A sum of squares for a p-wave superconductor on a triangle

The c are fermion operators, and n = c†c. The number of particles is free. Enclose the lowest eigenvalue E₀ of
  (a) H = (c₂c₁ + c₃c₁ + c₃c₂ − 3c†₁c₂ − 3c†₁c₃ − 3c†₂c₃ + h.c.)
  (b) H = −2n₁ − 2n₂ − 2n₃ + (c₂c₁ + c₃c₁ + c₃c₂ − c†₁c₂ − c†₁c₃ − c†₂c₃ + h.c.)

Bounds are rounded outwards (lower ones down, upper ones up). Unless stated otherwise, percentages come from the rounded numbers as printed.

(a) The aim is to write the energy as a constant plus squares A†A, whose means cannot be negative. H is unchanged by complex conjugation. Average the ground state over the group that this generates, and write ≃ between operators that then have equal means. Then H ≃ 2c₂c₁ + 2c₃c₁ + 2c₃c₂ − 6c†₁c₂ − 6c†₁c₃ − 6c†₂c₃. Take
  A₁ = 3c₁ − 3c₃ + c†₁ + 2c†₂ + c†₃
    A₁†A₁ = 6 + 8n₁ − 4n₂ + 8n₃ + (6c₂c₁ + 6c₃c₁ + 6c₃c₂ − 2c†₁c₂ − 10c†₁c₃ − 2c†₂c₃ + h.c.) ≃ 6 + 8n₁ − 4n₂ + 8n₃ + 12c₂c₁ + 12c₃c₁ + 12c₃c₂ − 4c†₁c₂ − 20c†₁c₃ − 4c†₂c₃
  A₂ = 3c₁ − 7c₂ + 3c₃
    A₂†A₂ = 9n₁ + 49n₂ + 9n₃ − (21c†₁c₂ − 9c†₁c₃ + 21c†₂c₃ + h.c.) ≃ 9n₁ + 49n₂ + 9n₃ − 42c†₁c₂ + 18c†₁c₃ − 42c†₂c₃
  A₃ = c†₁ + c†₂ + c†₃
    A₃†A₃ = 3 − n₁ − n₂ − n₃ − (c†₁c₂ + c†₁c₃ + c†₂c₃ + h.c.) ≃ 3 − n₁ − n₂ − n₃ − 2c†₁c₂ − 2c†₁c₃ − 2c†₂c₃
Let W = 15A₁†A₁ + 4A₂†A₂ + 156A₃†A₃, and compare it with the energy term by term:
operator | coefficient in W | in 90H
c†₁c₂ | 15·(−4) + 4·(−42) + 156·(−2) = −540 | −540
c†₁c₃ | 15·(−20) + 4·18 + 156·(−2) = −540 | −540
c†₂c₃ | 15·(−4) + 4·(−42) + 156·(−2) = −540 | −540
c₂c₁ | 15·12 = 180 | 180
c₃c₁ | 15·12 = 180 | 180
c₃c₂ | 15·12 = 180 | 180
n₁ | 15·8 + 4·9 + 156·(−1) = 0 | 0
n₃ | 15·8 + 4·9 + 156·(−1) = 0 | 0
n₂ | 15·(−4) + 4·49 + 156·(−1) = −20 | 0
1 | 15·6 + 156·3 = 558 | 0
So 90H ≃ W − 558 + 20n₂. As ⟨W⟩ ≥ 0 and products of n's have means in [0, 1] and the other terms in [−½, ½], E₀ ≥ −31/5 = −6.2.

For an upper bound, take the state (unnormalized; a ket lists its sites' occupations, and its own creation operators stand in the order of those sites):
  5|100⟩ + 5|010⟩ + 5|001⟩ − |111⟩ on sites 1, 2 and 3, with ⟨c†₁c₂⟩ = ⟨c†₁c₃⟩ = ⟨c†₂c₃⟩ = 25/76, ⟨c₂c₁⟩ = ⟨c₃c₂⟩ = −5/76, ⟨c₃c₁⟩ = 5/76
This gives −18·(25/76) = −225/38 from the hopping and 4·(−5/76) + 2·(5/76) = −5/38 from the pairing. So ⟨H⟩ = −115/19 ≤ −6.0526.

Hence −6.2 ≤ E₀ ≤ −6.0526, a gap of 2.4% of the energy that the trial state gains by hopping and pairing (6.053). Numerically (uncertified) E₀ ≈ −6.0578, so the lower bound has 96% of the slack. Of the unrounded lower bound's slack in the ground state, in shares rounded to add up, the squares in turn hold 22%, 26%, 1%, and the leftover terms 51%.

(b) Average as before. Then H ≃ −2n₁ − 2n₂ − 2n₃ + 2c₂c₁ + 2c₃c₁ + 2c₃c₂ − 2c†₁c₂ − 2c†₁c₃ − 2c†₂c₃. Take
  A₁ = 3c₁ − 3c₃ + 5c†₁ + 10c†₂ + 5c†₃
    A₁†A₁ = 150 − 16n₁ − 100n₂ − 16n₃ + (30c₂c₁ + 30c₃c₁ + 30c₃c₂ − 50c†₁c₂ − 34c†₁c₃ − 50c†₂c₃ + h.c.) ≃ 150 − 16n₁ − 100n₂ − 16n₃ + 60c₂c₁ + 60c₃c₁ + 60c₃c₂ − 100c†₁c₂ − 68c†₁c₃ − 100c†₂c₃
  A₂ = c₁ + 2c₂ + 2c†₁ + 10c†₃
    A₂†A₂ = 104 − 3n₁ + 4n₂ − 100n₃ − (4c₂c₁ − 10c₃c₁ − 20c₃c₂ − 2c†₁c₂ + 20c†₁c₃ + h.c.) ≃ 104 − 3n₁ + 4n₂ − 100n₃ − 8c₂c₁ + 20c₃c₁ + 40c₃c₂ + 4c†₁c₂ − 40c†₁c₃
  A₃ = 2c₂ + c₃ − 8c†₁
    A₃†A₃ = 64 − 64n₁ + 4n₂ + n₃ + (16c₂c₁ + 8c₃c₁ + 2c†₂c₃ + h.c.) ≃ 64 − 64n₁ + 4n₂ + n₃ + 32c₂c₁ + 16c₃c₁ + 4c†₂c₃
Let W = 5A₁†A₁ + 4A₂†A₂ + 6A₃†A₃:
operator | in W | in 240H
c†₁c₂ | 5·(−100) + 4·4 = −484 | −480
c†₁c₃ | 5·(−68) + 4·(−40) = −500 | −480
c†₂c₃ | 5·(−100) + 6·4 = −476 | −480
c₂c₁ | 5·60 + 4·(−8) + 6·32 = 460 | 480
c₃c₁ | 5·60 + 4·20 + 6·16 = 476 | 480
c₃c₂ | 5·60 + 4·40 = 460 | 480
n₁ | 5·(−16) + 4·(−3) + 6·(−64) = −476 | −480
n₂ | 5·(−100) + 4·4 + 6·4 = −460 | −480
n₃ | 5·(−16) + 4·(−100) + 6 = −474 | −480
1 | 5·150 + 4·104 + 6·64 = 1550 | 0
So 240H ≃ W − 1550 − 4n₁ − 20n₂ − 6n₃ + 20c₂c₁ + 4c₃c₁ + 20c₃c₂ + 4c†₁c₂ + 20c†₁c₃ − 4c†₂c₃. Thus E₀ ≥ (−1550 − 4 − 20 − 6 − 10 − 2 − 10 − 2 − 10 − 2)/240 = −101/15 ≥ −6.7334.

For an upper bound, take the state:
  2|100⟩ − |010⟩ + 2|001⟩ − 7|111⟩ on sites 1, 2 and 3, with ⟨c†₁c₂⟩ = ⟨c†₂c₃⟩ = −1/29, ⟨c†₁c₃⟩ = 2/29, ⟨c₂c₁⟩ = ⟨c₃c₂⟩ = −7/29, ⟨c₃c₁⟩ = −7/58, ⟨n₁⟩ = ⟨n₃⟩ = 53/58, ⟨n₂⟩ = 25/29
This gives −4·(−1/29) − 2·(2/29) = 0 from the hopping, 4·(−7/29) + 2·(−7/58) = −35/29 from the pairing and −4·(53/58) − 2·(25/29) = −156/29 from the site terms. So ⟨H⟩ = −191/29 ≤ −6.5862.

Hence −6.7334 ≤ E₀ ≤ −6.5862, a gap of 12% of the energy that the trial state gains by hopping and pairing (1.207). Numerically E₀ ≈ −6.6039, so the lower bound has 88% of the slack. The squares hold under 1%, 1%, under 1%, and the leftover terms 99%.